A particle in a polyiamond of 26 triangles

·· ·· ·· ▲A ▼B ▲C ▼D ▲E
▲F ▼G ▲H ▼I ▲J ▼K ▲L ··
▼M ▲N ▼O ▲P ▼Q ▲R ▼S ▲T
·· ·· ▲U ▼V ▲W ▼X ▲Y ▼Z

These equilateral triangles of side 1 are joined along their common edges. Bound the lowest eigenvalue λ₁ of the continuum −∇² with hard walls. How much must be known about the higher levels?

Bounds are rounded outwards (lower ones down, upper ones up), and the tabulated levels μ are rounded down and Ritz values up. Gaps come from the printed bounds.

The area is 13√3/2, so Faber–Krahn gives λ₁ ≥ 1.613. Along the three lattice directions, chord lengths ℓ are at most (4, 4, 4) in J, K and Q; (4, 4, 3) in C, I, L, P, R and S; (4, 3, 3) in A, B, H, O, V and X. Each chord costs at least π²/ℓ², |∇ψ|² is 2/3 of the three squared derivatives' sum, and no triangle, listed or not, has a smaller Σ1/ℓ² than the first, so λ₁ ≥ (2π²/3)(1/16 + 1/16 + 1/16) ≥ 1.233.

Crouzeix–Raviart functions are linear on each triangle and match only at edge midpoints. Their lowest level μ obeys μu = 16u − 4s, where s sums u over the other edges of an edge's two triangles. By Collatz–Wielandt, the largest s/u for any positive u on the 31 inner edges bounds μ from below:

edge | u | s | s/u ≤
AB | 20 | 44 + 25 = 69 | 3.450
AI | 44 | 20 + 60 + 74 = 154 | 3.500
BC | 25 | 20 + 22 + 46 = 88 | 3.520
CD | 22 | 25 + 46 + 7 = 78 | 3.546
CK | 46 | 25 + 22 + 71 + 44 = 162 | 3.522
DE | 7 | 22 | 3.143
FG | 13 | 8 + 37 = 45 | 3.462
FM | 8 | 13 + 14 = 27 | 3.375
GH | 37 | 13 + 60 + 58 = 131 | 3.541
HI | 60 | 44 + 37 + 58 + 74 = 213 | 3.550
HO | 58 | 37 + 60 + 40 + 69 = 206 | 3.552
IJ | 74 | 44 + 60 + 71 + 88 = 263 | 3.555
JK | 71 | 46 + 74 + 88 + 44 = 252 | 3.550
JQ | 88 | 74 + 71 + 85 + 82 = 312 | 3.546
KL | 44 | 46 + 71 + 38 = 155 | 3.523
LS | 38 | 44 + 59 + 31 = 134 | 3.527
MN | 14 | 8 + 40 = 48 | 3.429
NO | 40 | 58 + 14 + 69 = 141 | 3.525
OP | 69 | 58 + 40 + 85 + 62 = 245 | 3.551
PQ | 85 | 88 + 69 + 62 + 82 = 301 | 3.542
PV | 62 | 69 + 85 + 28 + 36 = 218 | 3.517
QR | 82 | 88 + 85 + 59 + 58 = 290 | 3.537
RS | 59 | 38 + 82 + 58 + 31 = 209 | 3.543
RX | 58 | 82 + 59 + 35 + 30 = 206 | 3.552
ST | 31 | 38 + 59 + 13 = 110 | 3.549
TZ | 13 | 31 + 13 = 44 | 3.385
UV | 28 | 62 + 36 = 98 | 3.500
VW | 36 | 62 + 28 + 35 = 125 | 3.473
WX | 35 | 58 + 36 + 30 = 124 | 3.543
XY | 30 | 58 + 35 + 13 = 106 | 3.534
YZ | 13 | 13 + 30 = 43 | 3.308

So μ ≥ 16 − 4×263/74 = 66/37, from IJ. Liu's bound 1/λ₁ ≤ 1/μ + (0.1893h)² allows for what such functions miss on triangles of side h. With h = 1 it gives λ₁ ≥ 1.676. From above, take a continuous piecewise linear ψ with these values on the lattice with h = 1/2, where dots lie on the wall:

                 ·   ·   ·   ·   ·
               ·   5   5   3   1   ·
     ·   ·   ·   8  12   9   ·   ·   ·
   ·   3   6  11  16  16  10   ·
 ·   2   6  11  17  20  17   9   ·
   ·   3   6  12  18  19  15   7   ·
     ·   ·   ·  11  15  14  10   4   ·
           ·   3   7   8   7   4   ·
         ·   ·   ·   ·   ·   ·   ·

With Σψ² = 4340 and Σψψ′ = 11283 over neighbouring pairs, λ₁ ≤ 32(13020 − 11283)/(13020 + 11283) ≤ 2.288. On finer meshes, the same two methods give:

h | edges | μ | lower | upper | gap/upper | time
1/2 | 140 | 2.012 | 1.976 | 2.279 | 13% | 7 ms
1/4 | 592 | 2.0757 | 2.066 | 2.172 | 4.9% | 10 ms
1/8 | 2432 | 2.1005 | 2.098 | 2.137 | 1.8% | 30 ms
1/16 | 9856 | 2.110 | 2.109 | 2.125 | 0.75% | 0.3 s (also bounding λ₂ to λ₅)

The finest mesh also proves λ₂ ≥ ρ = 4.59. For a normalized trial state u of energy Λ < ρ and a field σ with div σ = −Λu, let η² = ∫|σ − ∇u|². Lehmann–Goerisch gives 1/λ₁ ≤ 1/Λ + ρη²/(Λ²(ρ − Λ)).

degree | triangles | η² | lower | upper Λ | gap/upper | time
2 | 104 | 0.027 | 2.087 | 2.137 | 2.3% | 10 ms
4 | 104 | 0.00673 | 2.108 | 2.12144 | 0.63% | 10 ms
2 | 188, graded | 0.00387 | 2.1135 | 2.1207 | 0.34% | 10 ms
4 | 272, graded | 3.2×10⁻⁵ | 2.117215 | 2.117275 | 0.0028% | 30 ms

Keep degree 4 without grading, whose lowest Ritz values are 2.1215, 4.606, 5.336 and 7.443. With n states, ρ must bound level n + 1 and exceed the n-th of these.

n | source of ρ | ρ | λ₁ ≥ | gap/2.1215
1 | two equal discs (Krahn–Szegő) | 3.22 | 2.101 | 0.97%
1 | h = 1/2 | 4.27 | 2.108 | 0.64%
1 | h = 1/4 | 4.50 | 2.108 | 0.64%
1 | h = 1/16 | 4.59 | 2.108 | 0.64%
2 | h = 1/16 | 5.29 | 2.110 | 0.54%
4 | h = 1/16 | 9.07 | 2.1126 | 0.42%